TM gap above band 4 of a hexagonal photonic crystal of round rods, with plane group p6mm

Light in the plane of an infinite crystal obeys −∇²E = (2πν)² εE, for the field perpendicular to the plane, where ν is 1 over the vacuum wavelength. The cell is spanned by two unit vectors 120° apart. With centres in fractional coordinates, ε = 9 in discs of radius 0.12 centred at (0, 1/2), (1/2, 0) and (1/2, 1/2); ε = 9 in a disc of radius 0.06 centred at (0, 0); and ε = 1 elsewhere. Bound max ν₄(k) and min ν₅(k) over the Brillouin zone.

Bounds, including that on |k|, are rounded outwards (lower ones down, upper ones up). So are the percentages that bound gap/midgap, which come from the printed bounds on ν.

Wave vectors are listed in the reciprocal basis, so exp(2πi G·r) is periodic for integers G = (h, j), and |G|² = (4/3)[h² + hj + j²]. The discs fill f = 3×π×0.12²/(√3/2) ≈ 0.1567 and π×0.06²/(√3/2) ≈ 0.01306 of the cell. So ε has mean 2.358 and Fourier coefficients 8 × Σ f F S, where F = 2J₁(x)/x at x = 2π|G| × radius, and S is the mean of exp(−2πi G·r) over the centres. These are the first few, with each entry calculated from unrounded values:

G | G² | x | F | S | coefficient
(1, 0) | 4/3 | 0.87, 0.44 | 0.908, 0.976 | −0.333, 1 | −0.278
(1, 1) | 4 | 1.51, 0.75 | 0.741, 0.931 | −0.333, 1 | −0.213
(2, 0) | 16/3 | 1.74, 0.87 | 0.666, 0.908 | 1, 1 | 0.930
(2, 1) | 28/3 | 2.30, 1.15 | 0.468, 0.843 | −0.333, 1 | −0.108
(3, 0) | 12 | 2.61, 1.31 | 0.358, 0.801 | −0.333, 1 | −0.066
(2, 2) | 16 | 3.02, 1.51 | 0.221, 0.741 | 1, 1 | 0.354
(3, 1) | 52/3 | 3.14, 1.57 | 0.182, 0.722 | −0.333, 1 | −0.0006

Write [g] for a function's matrix in the kept plane waves. Ritz's method, with [ε], gives upper bounds. By Cauchy–Schwarz, multiplication by a positive g is at least the operator that is [1/g]⁻¹ on those waves and 0 on the rest. Apply that to g = c − ε, with a constant c > 9. The omitted waves then decouple and see ε = c. So replacing [ε] by c − [1/g]⁻¹ gives lower bounds, so long as each omitted wave has |k + G|² ≥ cν².

Symmetry and time reversal leave 1/12 of the zone, a triangle with corners Γ = (0, 0), M = (1/2, 0) and K = (1/3, 1/3). There |k| ≤ 0.667, so c = (least omitted |G| − 0.667)²/1.01², rounded down, serves up to ν = 1.01. Where a coarse search puts the edges:

waves | next G² | c | ν₄ at Γ | ν₅ at Γ | time
13 | 16/3 | 2.64 | ≤ 0.763, no lower bound | ≤ 0.926, no lower bound | 3 ms
43 | 52/3 | 11.9 | [0.632, 0.735] | [0.763, 0.865] | 6 ms
121 | 48 | 38.4 | [0.7141, 0.7238] | [0.8396, 0.8492] | 19 ms
349 | 388/3 | 112 | [0.7206, 0.7225] | [0.8462, 0.8482] | 0.2 s

With 349 waves, the symmetry points and corners have:

k | vacuum ν² | ν₄ | ν₅
Γ | 0, 4/3 (×6) | [0.720, 0.723] | [0.846, 0.849]
M | 1/3 (×2), 1 (×2), 7/3 (×4) | [0.651, 0.653] | [0.914, 0.917]
K | 4/9 (×3), 16/9 (×3) | [0.663, 0.665] | [0.946, 0.949]

The quadratic form is convex in k. So on a triangle, the top Ritz value in the centre's four lowest states is greatest at a corner, and bounds ν₄ from above. Five triangles give ν₄ ≤ 0.7319:

corners | its ν there
Γ, (1/8, 0), (1/12, 1/12) | 0.7319, 0.7106, 0.7082
(1/12, 1/12), (1/4, 0), (1/6, 1/6) | 0.7085, 0.6882, 0.6802
(1/8, 0), (1/4, 0), (1/12, 1/12) | 0.7099, 0.6852, 0.7087
(1/6, 1/6), M, K | 0.6858, 0.6747, 0.6827
(1/4, 0), M, (1/6, 1/6) | 0.6847, 0.6605, 0.6912

For ν₅, take the lower-bound form, replace it by its tangent in k at the centre, and add a large penalty, of rank four, on its own four lowest states there. The least eigenvalue is then at most ν₅², and concave in k, so it's least at a corner. Five triangles give ν₅ ≥ 0.8407:

corners | its ν there
Γ, (1/8, 0), (1/12, 1/12) | 0.8407, 0.8534, 0.8549
(1/12, 1/12), (1/4, 0), (1/6, 1/6) | 0.8536, 0.8721, 0.8798
(1/8, 0), (1/4, 0), (1/12, 1/12) | 0.8535, 0.8727, 0.8546
(1/6, 1/6), M, K | 0.8718, 0.9003, 0.9318
(1/4, 0), M, (1/6, 1/6) | 0.8726, 0.9052, 0.8716

Now bisect the worst cell repeatedly, each half keeping its parent's bound if that is better.

triangles | max ν₄ ≤ | min ν₅ ≥ | gap/midgap ≥ | time
1 + 1 | 0.7866 | 0.7742 | not proved | 69 ms
5 + 5 | 0.7319 | 0.8407 | 13.8% | 0.4 s
20 + 20 | 0.7225 | 0.8462 | 15.7% | 1.8 s

So 0.7225 < ν < 0.8462 has no TM mode. Conversely ν₄ ≥ 0.7206 at Γ and ν₅ ≤ 0.8482 there too, which encloses both edges and limits the ratio to 16.3%. Before rounding, the cutoff's uncertainty in those two levels makes up nearly all of the enclosures' combined width. Those two Ritz states hold 70% and 63% of their electric energy where ε = 9.

TE modes fill this gap: band 3 runs from below 0.584 at K to above 0.905 at Γ.

With 151 waves and other sizes:

radius | max ν₄ | min ν₅
0.105, 0.045 | [0.790, 0.806] | [0.921, 0.934]
0.115, 0.055 | [0.737, 0.750] | [0.863, 0.877]
0.125, 0.065 | [0.689, 0.699] | [0.809, 0.823]
0.135, 0.075 | [0.645, 0.655] | [0.760, 0.772]

Raising ε anywhere lowers every frequency, so 0.75 < ν < 0.809 stays free of TM modes even if each radius errs independently by up to 0.005.